Gap at charge neutrality of a Dirac cone in a rectangular superlattice with plane group pm

In the infinite plane, H = σ·p + U + mσz with p = −i∇ and

U = −0.4 C₁ + 0.4 C₂ − 0.5 C₃
m = 0.3
C₁ = cos y
C₂ = sin y
C₃ = cos x cos y

The coordinates are the phases of the reciprocal basis vectors b₁ and b₂, the second anticlockwise of the first, and energies are in units of ħ|b₁| times the cone's velocity. Reciprocal vectors G = (h, j) have integer entries, and |G|² = h² + 1.5j². Number the bands in order as …, −1, 1, …, continuing from the bare cones. Bound Δ = min E₁(k) − max E₋₁(k). Γ is the point k = 0.

Bounds, including those on ‖W‖ and |k| below, are rounded outwards (lower ones down, upper ones up). Percentages and bounds on Δ come from the printed numbers.

Subdivision bounds the two entries of W = U + mσz: −0.69 ≤ 0.3 − 0.4 C₁ + 0.4 C₂ − 0.5 C₃ ≤ 1.29 and −1.29 ≤ −0.3 − 0.4 C₁ + 0.4 C₂ − 0.5 C₃ ≤ 0.69. So ‖W‖ ≤ 1.29.

H has no lowest level, so a truncated matrix A gives no bound by itself. In the window |E| < 0.65, and for |k| ≤ 0.791, an omitted wave keeps a margin d = |G| − 0.791 − 1.29 − 0.65. If every d is positive, the omitted block of H − E has an inverse between ±1/d, even while W is being switched on. So by the Schur complement, with N states kept, bands −1 and 1 lie between levels N/2 and N/2 + 1 of A − R and the same levels of A + R, where R = Σ W|p⟩⟨p|W/d over the omitted states. A bound counts only if it falls inside the window. Where a coarse search puts the edges:

states | least d | E₋₁ at (0, 0), in A | certified | E₁ at (0, 0), in A | certified
18 | (√4 − 0.791) − 1.94 ≈ −0.73 | −0.2288 | no bound | 0.2288 | no bound
42 | (√9 − 0.791) − 1.94 ≈ 0.27 | −0.2225 | [−0.2243, −0.2203] | 0.2225 | [0.2203, 0.2243]
102 | (√22 − 0.791) − 1.94 ≈ 1.96 | −0.22220 | [−0.22221, −0.22219] | 0.22220 | [0.22219, 0.22221]

In A, E₋₁ is too low with 18 or 42 states, and E₁ is too high with 18 or 42 states. The lattice's symmetries, with the spin turned to match and time reversed for each reflection, leave 1/2 of the zone, a quadrilateral with corners X = (1/2, 0), X′ = (−1/2, 0), S = (1/2, 1/2) and S′ = (−1/2, 1/2).

k | bare cones | E₋₁ | E₁
(0, 0) | 0, 0 | [−0.223, −0.222] | [0.222, 0.223]
X | −0.50, 0.50 | [−0.417, −0.416] | [0.416, 0.417]
(0, 1/2) | −0.61, 0.61 | [−0.521, −0.520] | [0.520, 0.521]
S | −0.79, 0.79 | [−0.558, −0.557] | [0.557, 0.558]

A is affine in k. On a triangle, the top Ritz value of A + R in the centre's states up to band −1 is convex, and so greatest at a corner. Six triangles give E₋₁ ≤ −0.177:

corners | top Ritz value there
(−1/4, 0), X′, (−1/4, 1/8) | −0.285, −0.405, −0.303
(0, 0), (−1/4, 0), (−1/4, 1/8) | −0.186, −0.281, −0.305
(0, 0), (−1/4, 1/8), (0, 1/4) | −0.180, −0.295, −0.327
(0, 1/4), X′, S′ | −0.278, −0.322, −0.514
X, (0, 0), (0, 1/4) | −0.341, −0.177, −0.273
X, S, S′ | −0.195, −0.497, −0.304

For E₁, add to A − R a large multiple of the projector on the centre's states up to band −1. By its rank, the least eigenvalue is still at most the level that bounds E₁. That is concave, and so least at a corner. Six triangles give E₁ ≥ 0.177:

corners | least eigenvalue there
(0, 0), X′, (0, 1/4) | 0.177, 0.340, 0.272
(0, 1/4), X′, S′ | 0.278, 0.320, 0.518
(1/4, 0), (0, 0), (1/4, 1/8) | 0.281, 0.186, 0.305
(1/4, 1/8), (0, 0), (0, 1/4) | 0.294, 0.180, 0.326
X, (1/4, 0), (1/4, 1/8) | 0.404, 0.285, 0.303
X, S, S′ | 0.193, 0.485, 0.312

Conversely, E₋₁ ≥ −0.222202 at Γ and E₁ ≤ 0.222202 there too, so Δ ≤ 0.444404. The slack is the distance to that, as a share of its size. Now bisect the worst cell repeatedly, each half keeping its parent's bound if that is better.

triangles | max E₋₁ ≤ | min E₁ ≥ | Δ ≥ | slack | time
6 + 6 | −0.177 | 0.177 | 0.354 | 20% | 0.2 s
24 + 24 | −0.216 | 0.216 | 0.432 | 2.8% | 0.97 s
100 + 100 | −0.222189 | 0.222189 | 0.444378 | 0.0059% | 4.0 s

So 0.444378 ≤ Δ ≤ 0.444404. Discarding the cells whose bounds rule them out puts the maximum within 0.0092 of Γ and the minimum within 0.0092 of Γ, up to symmetry.